Interstitial ordering on the simple cubic lattice, with V₁, V₃ and V₄

The infinite simple cubic lattice consists of the integer points (x, y, z), with metric R² = x² + y² + z². Each site has an occupation n = 0 or 1, and H = Σ V nᵢnⱼ, counting each pair once, with couplings labelled by symmetry class. The particles model guest atoms in the large cages of a perovskite framework, ignoring any lower symmetry of the host.

class | R² | example | pairs per site
1 | 1 | (0,0,0) to (1,0,0) | 3
3 | 3 | (0,0,0) to (1,1,1) | 4
4 | 4 | (0,0,0) to (2,0,0) | 3

Bound the least energy per site E₀ at each filling θ from 0 to 1/3, for (V₁, V₃, V₄) = (5, −3, 4).

With spatial averages θ = ⟨n⟩ and P = ⟨nᵢnⱼ⟩, the energy per site is E = 3V₁P₁ + 4V₃P₃ + 3V₄P₄. An inequality that holds in every state of a small cluster can be averaged over all the cluster's symmetry images. That makes it a linear constraint on these moments in any configuration, periodic or not. Below, a, b, c, … are the values on a cluster's sites, in order, and brackets give the classes of their pairs. Coexisting domains of two structures attain the chord between their points (θ, E). Kanamori's method proves a chord to be E₀ by writing E minus the chord as a sum of nonnegative terms.

For (5, −3, 4), E = 15P₁ − 12P₃ + 12P₄. A search of periodic cells suggests these structures, with moments (θ, P₁, P₃, P₄):
I: the empty lattice; (0, 0, 0, 0); E = 0
II: particles only at (0,0,0), (1,1,1), with periods (2,2,0), (2,0,2), (0,2,2) (16-site cell); (1/8, 0, 1/16, 0); E = −3/4
III: particles only where x + y − z ≡ 0 mod 3 (3-site cell); (1/3, 0, 1/12, 0); E = −1

On the triangle a (0,0,0), b (2,0,0), c (1,1,1) [ac, bc in class 3; ab in 4], the integer N = a+b−c has ⟨N⟩ = θ and ⟨N²⟩ = 3θ − 4P₃ + 2P₄, so N(N−1) ≥ 0 gives L₁ = θ − 2P₃ + P₄ ≥ 0.
Chord I–II is exact, as E + 6θ = 6L₁ + 15P₁ + 6P₄ ≥ 0.
On the 15-site cluster a (0,0,−1), b (−1,−1,0), c (0,−1,0), d (1,−1,0), e (−1,0,0), f (0,0,0), g (1,0,0), k (−1,1,0), l (0,1,0), m (1,1,0), o (0,−1,1), p (−1,0,1), r (0,0,1), s (1,0,1), t (0,1,1), add these lines, whose means follow the arrows:
  a + r − f → θ
  af + bc + be + cd + cf + dg + ef + ek + fg + fl + fr + gm + kl + lm + or + pr + rs + rt → 18P₁
  −(ab + ad + ak + am + br + cp + cs + dr + eo + et + go + gt + kr + lp + ls + mr) → −16P₃
  2(cl + eg) + ar + bd + bk + dm + km + ot + ps → 11P₄
  ce + cg + el + gl − (cr + er + gr + lr) → 0, in a further class 2, with R² = 2
Over 2¹⁵ states the least sum is −1, so L₂ = 1 + θ + 18P₁ − 16P₃ + 11P₄ ≥ 0.
On a (1,0,−1), b (0,1,−1), c (1,1,−1), d (0,0,0), e (1,0,0), f (2,0,0), g (0,1,0), k (1,1,0), l (2,1,0), m (0,2,0), o (1,2,0), p (0,0,1), r (1,0,1), s (0,1,1), t (1,1,1), u (2,1,1), v (1,2,1), add:
  2(d + r + s) + a + b + f + m + u + v − 2(k + p) → 8θ
  6(ck + kl + ko) + 4(ek + gk + kt) + 2(dp + pr + ps) + ac + ae + bc + bg + de + dg + ef + er + fl + gm + gs + lu + mo + ov + rt + st + tu + tv → 54P₁
  2kp − 2(ag + al + be + bo + cf + cm + eu + ft + gv + lv + mt + ou) − 4(cd + dt + es + gr + lr + os) → −46P₃
  6(ct + eo + gl) + 2(ar + bs + df + dm + rv + su) → 30P₄
  2(cl + co + lo) + ce + cg + el + go + lt + ot − (ak + bk + fk + km + ku + kv) − 2(dk + kr + ks) → 0, in class 2
  ap + bp + fp + mp + pu + pv − (ao + bl + cu + cv + fo + lm) → 0, in a further class 5, with R² = 5
Over 2¹⁷ states the least sum is −2, so L₃ = 1 + 4θ + 27P₁ − 23P₃ + 15P₄ ≥ 0.
Chord II–III is not proved: E − (−(6/5)θ − 138/205) = (102/205)L₂ + (36/205)L₃ + (267/205)P₁ + (798/205)P₄ ≥ 0 falls 3/41 short, at moments (7/41, 0, 3/41, 0) for which no structure was found.

A linear program at fixed θ also bounds E₀, starting from the range that the one-site moment leaves each term alone (Fréchet's inequalities). The table gives its bound at the θ of II and III as larger clusters are admitted, and the worst gap there, relative to the 8/3 by which III beats a random arrangement with the same θ, which has E = 5/3.

θ | 1/8 | 1/3 | gap
each term alone (Fréchet) | −3/2 | −4 | 113%
plus L on ≤ 3 sites | −3/4 | −2 | 38%
plus L on ≤ 15 sites | −3/4 | −1 | 0
plus L on ≤ 17 sites | −3/4 | −1 | 0

The searches whose results were kept took 0.9 s.